A sum of squares for eight Majorana fermions with eight couplings

The γᵢ are Hermitian, with γᵢγⱼ + γⱼγᵢ = 2δᵢⱼ, and act on 16 states, of both fermion parities. A string is a Hermitian product such as iγ₁γ₂, and squares to 1. Enclose the lowest eigenvalue E₀ of
  H = 2iγ₃γ₅ − γ₁γ₂γ₄γ₆ − γ₁γ₂γ₆γ₇ + 2γ₁γ₃γ₄γ₈ − γ₂γ₃γ₅γ₇ + γ₂γ₄γ₆γ₇ + γ₂γ₆γ₇γ₈ − 2γ₃γ₄γ₅γ₇

Bounds are rounded outwards (lower ones down, upper ones up). Unless stated otherwise, percentages come from the rounded numbers as printed.

Giving each term its own lowest eigenvalue, E₀ ≥ −11. The aim is to write the energy as a constant plus squares A†A, whose means cannot be negative. Take
  A₁ = 3 − 2γ₁γ₂γ₆γ₇ + 2γ₂γ₄γ₆γ₇ + 2γ₂γ₆γ₇γ₈ + 2iγ₁γ₄γ₅γ₈ + γ₁γ₂γ₃γ₄γ₅γ₆
    A₁†A₁ = 26 − 12γ₁γ₂γ₆γ₇ + 12γ₂γ₄γ₆γ₇ + 12γ₂γ₆γ₇γ₈ + 8iγ₂γ₄γ₅γ₆γ₇γ₈ − 4γ₃γ₄γ₅γ₇ + 8iγ₁γ₂γ₅γ₆γ₇γ₈ − 4γ₁γ₃γ₅γ₇ + 8iγ₁γ₂γ₄γ₅γ₆γ₇
  A₂ = 4 − γ₁γ₂γ₆γ₇ + 5γ₁γ₃γ₄γ₈ + γ₂γ₄γ₆γ₇ + γ₂γ₆γ₇γ₈ − 4iγ₁γ₄γ₅γ₈
    A₂†A₂ = 60 − 8γ₁γ₂γ₆γ₇ + 40γ₁γ₃γ₄γ₈ + 8γ₂γ₄γ₆γ₇ + 8γ₂γ₆γ₇γ₈ − 8iγ₂γ₄γ₅γ₆γ₇γ₈ + 40iγ₃γ₅ − 8iγ₁γ₂γ₅γ₆γ₇γ₈ − 8iγ₁γ₂γ₄γ₅γ₆γ₇
  A₃ = 9 − 5γ₂γ₃γ₅γ₇ − 9γ₃γ₄γ₅γ₇ − γ₁γ₄ − 5γ₁γ₂γ₃γ₅γ₆γ₇
    A₃†A₃ = 213 − 90γ₂γ₃γ₅γ₇ − 162γ₃γ₄γ₅γ₇ + 18γ₁γ₃γ₅γ₇ − 90γ₁γ₂γ₄γ₆
Let W = 9A₁†A₁ + 9A₂†A₂ + 2A₃†A₃, and compare it with the energy term by term:
operator | coefficient in W | in 180H
iγ₃γ₅ | 9·40 = 360 | 360
γ₁γ₂γ₄γ₆ | 2·(−90) = −180 | −180
γ₁γ₂γ₆γ₇ | 9·(−12) + 9·(−8) = −180 | −180
γ₁γ₃γ₄γ₈ | 9·40 = 360 | 360
γ₂γ₃γ₅γ₇ | 2·(−90) = −180 | −180
γ₂γ₄γ₆γ₇ | 9·12 + 9·8 = 180 | 180
γ₂γ₆γ₇γ₈ | 9·12 + 9·8 = 180 | 180
γ₃γ₄γ₅γ₇ | 9·(−4) + 2·(−162) = −360 | −360
iγ₂γ₄γ₅γ₆γ₇γ₈ | 9·8 + 9·(−8) = 0 | 0
iγ₁γ₂γ₅γ₆γ₇γ₈ | 9·8 + 9·(−8) = 0 | 0
γ₁γ₃γ₅γ₇ | 9·(−4) + 2·18 = 0 | 0
iγ₁γ₂γ₄γ₅γ₆γ₇ | 9·8 + 9·(−8) = 0 | 0
1 | 9·26 + 9·60 + 2·213 = 1200 | 0
So 180H = W − 1200. As ⟨W⟩ ≥ 0, E₀ ≥ −20/3 ≥ −6.6667.

For an upper bound, start from the uniform mixture with iγ₃γ₅ = iγ₄γ₇ = −1, iγ₂γ₆ = 1. With c = cos θ and s = sin θ, U = exp(iθG/2) has U†PU = cP + i·sPG if P anticommutes with G. Apply U in turn for
  G = γ₁γ₄γ₅γ₈, c₁ = 4/5, s₁ = −3/5
  G = iγ₁γ₂γ₃γ₅γ₆γ₇, c₂ = 12/13, s₂ = −5/13
  G = iγ₂γ₄, c₃ = 24/25, s₃ = 7/25
  G = iγ₁γ₄, c₄ = 24/25, s₄ = −7/25
Only products of the fixed strings have nonzero means in the starting state, so ⟨iγ₃γ₅⟩ = −c₁ = −4/5, ⟨γ₁γ₂γ₄γ₆⟩ = −s₂ = 5/13, ⟨γ₁γ₂γ₆γ₇⟩ = −c₁c₂s₄ = 336/1625, ⟨γ₁γ₃γ₄γ₈⟩ = s₁c₃ = −72/125, ⟨γ₂γ₃γ₅γ₇⟩ = c₂s₃ = 84/325, ⟨γ₂γ₄γ₆γ₇⟩ = −c₁c₂c₄ = −1152/1625, ⟨γ₂γ₆γ₇γ₈⟩ = 0, ⟨γ₃γ₄γ₅γ₇⟩ = c₂c₃c₄ = 6912/8125. This gives ⟨H⟩ = 2·(−4/5) − 5/13 − 336/1625 + 2·(−72/125) − 84/325 − 1152/1625 − 2·(6912/8125) ≤ −6.0121.

Hence −6.6667 ≤ E₀ ≤ −6.0121, a gap of 11% of the trial energy's depth below the spectrum's mean (at 0). Numerically (uncertified) E₀ ≈ −6.4876, so the upper bound has 73% of the slack. Of the unrounded lower bound's slack in the ground state, in shares rounded to add up, the squares in turn hold 31%, 9%, 60%.